Freezing one spin at a time: a lower bound for a seven-site cluster with nine bonds in the Hubbard model

The seven sites have one orbital each, and the nine bonds are 1–2–3–4, 5–6–7, 1–3, 1–4, 1–5 and 2–4. The Hamiltonian is H = −t Σ hᵢⱼ + U Σ nᵢ↑nᵢ↓, where hᵢⱼ = Σσ (c†ᵢσ cⱼσ + h.c.) hops along a bond. Here t = 1 and U = 2, so energies are in units of t.

We bound E₀, the lowest energy of this finite lattice model with eight electrons, from below using only 7×7 matrices.

Bounds are rounded outwards (lower ones down, upper ones up), unless marked “about”. Gaps and percentages come from the printed numbers.

The one-electron levels are −3.098, −1.453, −0.247, 1 (three times) and 1.798, so eight free electrons leave an open shell, with two in the three orbitals at 1. Minimizing the one-body part and the interaction separately gives about −5.60. From above, the best determinant found, with Sᶻ = 1, gives −3.664 and a Lanczos vector of spin 1 over 1225 determinants gives E₀ ≤ −3.958, a correlation energy of 0.294.

Every multiplet has a state with four electrons of each spin. Write H = H↑ + H↓, where H↑ has the up spins' one-body terms and half of the interaction. The down electrons don't move in H↑ (a Falicov–Kimball model), so its minimum is found by freezing them on four sites, raising those by 1, and filling the lowest four levels. H↓ has the same minimum. There are 35 patterns, in 15 symmetry classes, and all were bounded in interval arithmetic in <0.01 s. These are the lowest eight and the highest two. A bond is cut if just one of its ends holds a frozen electron.

frozen on | equivalent patterns | bonds cut | moving electrons there | energy ≥
{1, 2, 3, 4} | 1 | 1 | 1.22 | −2.4061
{2, 3, 4, 5} | 1 | 5 | 1.44 | −2.2778
{1, 2, 3, 6} | 3 | 6 | 1.41 | −2.2587
{2, 3, 4, 6} | 1 | 5 | 1.49 | −2.1837
{1, 2, 5, 6} | 3 | 5 | 1.50 | −2.1581
{1, 2, 6, 7} | 3 | 6 | 1.54 | −2.1511
{1, 2, 3, 5} | 3 | 4 | 1.51 | −2.1361
{1, 2, 3, 7} | 3 | 5 | 1.54 | −2.1050
{2, 5, 6, 7} | 3 | 4 | 1.68 | −1.9083
{1, 5, 6, 7} | 1 | 3 | not unique | −1.6640

With {1, 2, 3, 4} frozen, the filled levels are −2.177, −1.373, −0.111 and 1.255, and the next is 2.000. No pattern cuts fewer than its one bond. Before rounding, the filled levels add up to the table's first energy, so E₀ ≥ 2×(−2.4061) = −4.8122. That closes 48% of the distance from −5.60 to the upper bound and leaves 291% of the correlation energy.

Nothing yet makes the frozen and the moving electrons share one density, as the two spins do at Sᶻ = 0 in any multiplet. Adding Σ wᵢ(nᵢ↑ − nᵢ↓) to H↑ and subtracting it from H↓ leaves H unchanged, and keeps the halves mirror images. A moving electron now pays wᵢ and a frozen one −wᵢ. The table gives mean densities per spin and site for the pattern above, each rounded on its own, and tuned values of w, with w₁ = 0.

equivalent sites | frozen | moving | trial state | w
1 | 1 | 0.38 | 0.47 | 0
2, 3, 4 | 1 | 0.28 | 0.61 | 0
5 | 0 | 0.83 | 0.62 | 0.17
6 | 0 | 0.96 | 0.52 | 0.08
7 | 0 | 0.99 | 0.56 | 0.18

lowest patterns now | bonds cut | filled levels' sum ≥ | Σw over the pattern | energy ≥
{1, 2, 6, 7} | 6 | −1.8762 | 0.26 | −2.1362
{2, 5, 6, 7} | 4 | −1.7016 | 0.43 | −2.1316
{1, 2, 5, 7} | 6 | −1.7797 | 0.35 | −2.1297
{1, 2, 5, 6} | 5 | −1.8774 | 0.25 | −2.1274
{2, 3, 4, 5} | 5 | −1.9511 | 0.17 | −2.1211
{1, 2, 3, 6} | 6 | −1.9534 | 0.08 | −2.0334

So E₀ ≥ 2×(−2.1362) = −4.2724, and the gap shrinks by 63%, to 107% of the correlation energy. For other U and electron numbers N the same steps give:

U | N | a lowest pattern at w = 0 | bonds cut | E₀ ≥ | with tuned w | E₀ ≤ (determinant)
−4 | 8 | {2, 3, 5, 7} | 7 | −20.437 | −20.215 | −19.399
0.5 | 8 | {1, 2, 3, 4} | 1 | −6.821 | −6.713 | −6.593
4 | 8 | {1, 2, 3, 4} | 1 | −2.524 | −1.507 | −0.481
8 | 8 | {1, 2, 3, 4} | 1 | 1.693 | 3.019 | 4.247
16 | 8 | {1, 2, 3, 4} | 1 | 9.831 | 11.370 | 12.622
2 | 2 | {7} | 1 | −6.196 | −5.815 | −5.738
2 | 4 | {2, 7} | 4 | −8.403 | −8.166 | −7.899
2 | 6 | {2, 3, 4} | 3 | −8.027 | −7.261 | −6.742
2 | 10 | {1, 2, 5, 6, 7} | 4 | 0.458 | 0.764 | 0.929
2 | 12 | {1, 2, 3, 5, 6, 7} | 3 | 6.427 | 6.739 | 6.901